A quantum dot of 16 unit cubes in three layers

Layer 1:
· · A · ·
B C D · ·
· E · · ·
· · · · ·

Layer 2:
· · · · ·
· F G H I
· J K L ·
M N · · ·

Layer 3:
· · · · ·
· O · · ·
· P · · ·
· · · · ·

Layers are stacked along z, with x to the right and y up the page. Bound the lowest eigenvalue λ of the continuum −∇² in the union of A to P, with ψ = 0 on its surface. How much does λ rise when one cube is removed?

Bounds, including those on each rise, are rounded outwards (lower ones down, upper ones up). Gaps and rises come from the printed bounds.

Enlarging the dot lowers λ, so the enclosing 5×4×3 box gives λ ≥ π²(1/25 + 1/16 + 1/9) ≥ 2.108. The ball of the same volume 16, with a radius just under 1.5632, lies lower too (Faber–Krahn), so λ ≥ π²/1.5632² ≥ 4.038. Along a wall-to-wall chord of length ℓ, the kinetic energy is at least π²/ℓ² per unit probability. Summed over the axis-parallel chords through a point, 1/ℓ² is 1/16 + 1/9 + 1/9 = 41/144 in F; 1/9 + 1/9 + 1/9 = 1/3 in J; 1/9 + 1/9 + 1/4 = 17/36 in C; 1/16 + 1/4 + 1/4 = 9/16 in G; 1/9 + 1/4 + 1/4 = 11/18 in D; 1/16 + 1/4 + 1 = 21/16 in H; and no less in A, B, E, I, K, L, M, N, O and P. So λ ≥ 41π²/144 ≥ 2.810.

A plane section, which costs at least its own lowest level (certified separately), can replace two of the chords. Each cube then pays for its section and for the chord normal to it.

normal | sections and their lower bounds | a cheapest cube | λ ≥
x | CEFJNOP 3.26; ADGK 8.58; HL 12.33; B, I, M 19.73 | F: 3.26 + π²/16 | 3.87
y | BCDFGHIO 4.29; EJKLP 8.00; MN 12.33; A 19.73 | F: 4.29 + π²/9 | 5.38
z | FGHIJKLMN 3.41; ABCDE 7.68; OP 12.33 | F: 3.41 + π²/9 | 4.50

The inscribed 1×2×3 box CEFJOP gives λ ≤ 49π²/36 ≤ 13.44. A better trial state mixes the normalized ground states of four boxes, each extended by zero: u₁ on CEFJOP (1×2×3, level 13.44), u₂ on FGHJKL (3×2×1, level 13.44), u₃ on CDFG (2×1×2, level 14.81) and u₄ on FGHI (4×1×1, level 20.36). Where they overlap, (∫uᵢuⱼ, ∫∇uᵢ·∇uⱼ) is (0.256, 1.20) for u₁u₂; (0.291, 1.77) for u₁u₃ and u₂u₃; (0.104, 0.431) for u₁u₄; (0.535, 6.92) for u₂u₄; (0.361, 4.66) for u₃u₄. These are rounded to the safe side, and ψ = 10u₁ + 10u₂ + 7u₃ − u₄ has ∫ψ² ≥ 364.846 and ∫|∇ψ|² ≤ 3957.39, so λ ≤ 10.85.

Hersch's method gives each shared face its own number p, and adds p∫ψ² over that face to the energy on one side and −p∫ψ² on the other, which changes nothing in total. Each cube then separates into intervals with these Robin coefficients at their ends (∞ at walls), and λ is at least the lowest cube's level. The table gives each interval's two coefficients and its ground state, with rounded constants and coordinates measured within the cube, and adds up the exact levels, each rounded down.

cube | x ends: ground state | y | z | level ≥
A | (∞, ∞): sin(πx) | (−3.4, ∞): sinh(3.39(1−y)) | (∞, ∞): sin(πz) | 9.86 − 11.51 + 9.86 = 8.21
B | (∞, −3.4): sinh(3.39x) | (∞, ∞): sin(πy) | (∞, ∞): sin(πz) | −11.51 + 9.86 + 9.86 = 8.21
C | (3.4, 0.3): sin(1.39x + 0.39) | (1.2, ∞): sin(2.09(1−y)) | (∞, −0.3): sin(1.35z) | 1.94 + 4.37 + 1.82 = 8.13
D | (−0.3, ∞): sin(1.35(1−x)) | (∞, 3.4): sin(2.51y) | (∞, −1): z | 1.82 + 6.28 = 8.10
E | (∞, ∞): sin(πx) | (∞, −1.2): sinh(0.790y) | (∞, −1.3): sinh(0.978z) | 9.86 − 0.63 − 0.96 = 8.27
F | (∞, 0.6): sin(1.88x) | (0.3, ∞): sin(1.74(1−y)) | (0.3, 2): sin(1.25(1−z) + 0.56) | 3.53 + 3.03 + 1.55 = 8.11
G | (−0.6, 2.4): sin(0.473(1−x) + 0.19) | (0.8, ∞): sin(1.96(1−y)) | (1, ∞): sin(2.03(1−z)) | 0.22 + 3.83 + 4.11 = 8.16
H | (−2.4, 3.4): sinh(2.39(1−x) + 0.87) | (0.9, ∞): sin(1.99(1−y)) | (∞, ∞): sin(πz) | −5.73 + 3.97 + 9.86 = 8.10
I | (−3.4, ∞): sinh(3.39(1−x)) | (∞, ∞): sin(πy) | (∞, ∞): sin(πz) | −11.51 + 9.86 + 9.86 = 8.21
J | (∞, 1.5): sin(2.17x) | (2.8, −0.3): sin(0.938y + 0.32) | (1.3, 2.2): cos(1.62z − 0.68) | 4.72 + 0.87 + 2.60 = 8.19
K | (−1.5, 1.6): sinh(1.49(1−x) + 1.7) | (∞, −0.8): sin(0.759y) | (∞, ∞): sin(πz) | −2.24 + 0.57 + 9.86 = 8.19
L | (−1.6, ∞): sinh(1.43(1−x)) | (∞, −0.9): sin(0.542y) | (∞, ∞): sin(πz) | −2.04 + 0.29 + 9.86 = 8.11
M | (∞, −3.4): sinh(3.39x) | (∞, ∞): sin(πy) | (∞, ∞): sin(πz) | −11.51 + 9.86 + 9.86 = 8.21
N | (3.4, ∞): sin(2.51(1−x)) | (∞, −2.8): sinh(2.78y) | (∞, ∞): sin(πz) | 6.28 − 7.72 + 9.86 = 8.42
O | (∞, ∞): sin(πx) | (−0.2, ∞): sin(1.43(1−y)) | (−2, ∞): sinh(1.92(1−z)) | 9.86 + 2.05 − 3.67 = 8.24
P | (∞, ∞): sin(πx) | (∞, 0.2): sin(1.69y) | (−2.2, ∞): sinh(2.14(1−z)) | 9.86 + 2.85 − 4.58 = 8.13

Hence λ ≥ 8.10, set by D and H, which beats the planes' 5.38. Subdividing tightens this. Each row below uses the optimal p on its grid for the lower bound, and Rayleigh–Ritz with piecewise triquadratic functions for the upper one. Graded parts grow as 1:3:5 from both ends.

parts per side | numbers p | functions | lower | upper | gap/upper | time
1 | 20 | 41 | 8.17 | 9.63 | 15% | 8 ms
2 equal | 272 | 627 | 8.52 | 9.40 | 9.4% | 40 ms
4 equal | 2624 | 6503 | 8.86 | 9.30 | 4.7% | 0.5 s
4 graded | 2624 | 6503 | 8.98 | 9.27 | 3.1% | 0.6 s
6 graded | 9360 | 23771 | 9.10 | 9.25 | 1.6% | 5.3 s

Removing a cube can only raise λ. The same method encloses the new level, here for seven of the cubes, favouring the well-occupied ones, beside the (uncertified) probability that each held before. Rises are measured from [9.10, 9.25].

removed | probability | lower | upper | rise
C, which cuts off B | 12% | 10.61 | 10.94 | 14% to 21%
D, which cuts off A | 4.8% | 9.96 | 10.23 | 7.6% to 13%
F | 28% | 13.14 | 13.49 | 42% to 49%
G | 15% | 11.40 | 11.72 | 23% to 29%
H, which cuts off I | 0.6% | 9.10 | 9.39 | at most 3.2%
J, which cuts off MN | 23% | 11.75 | 12.12 | 27% to 34%
P | 2.1% | 9.47 | 9.78 | 2.3% to 7.5%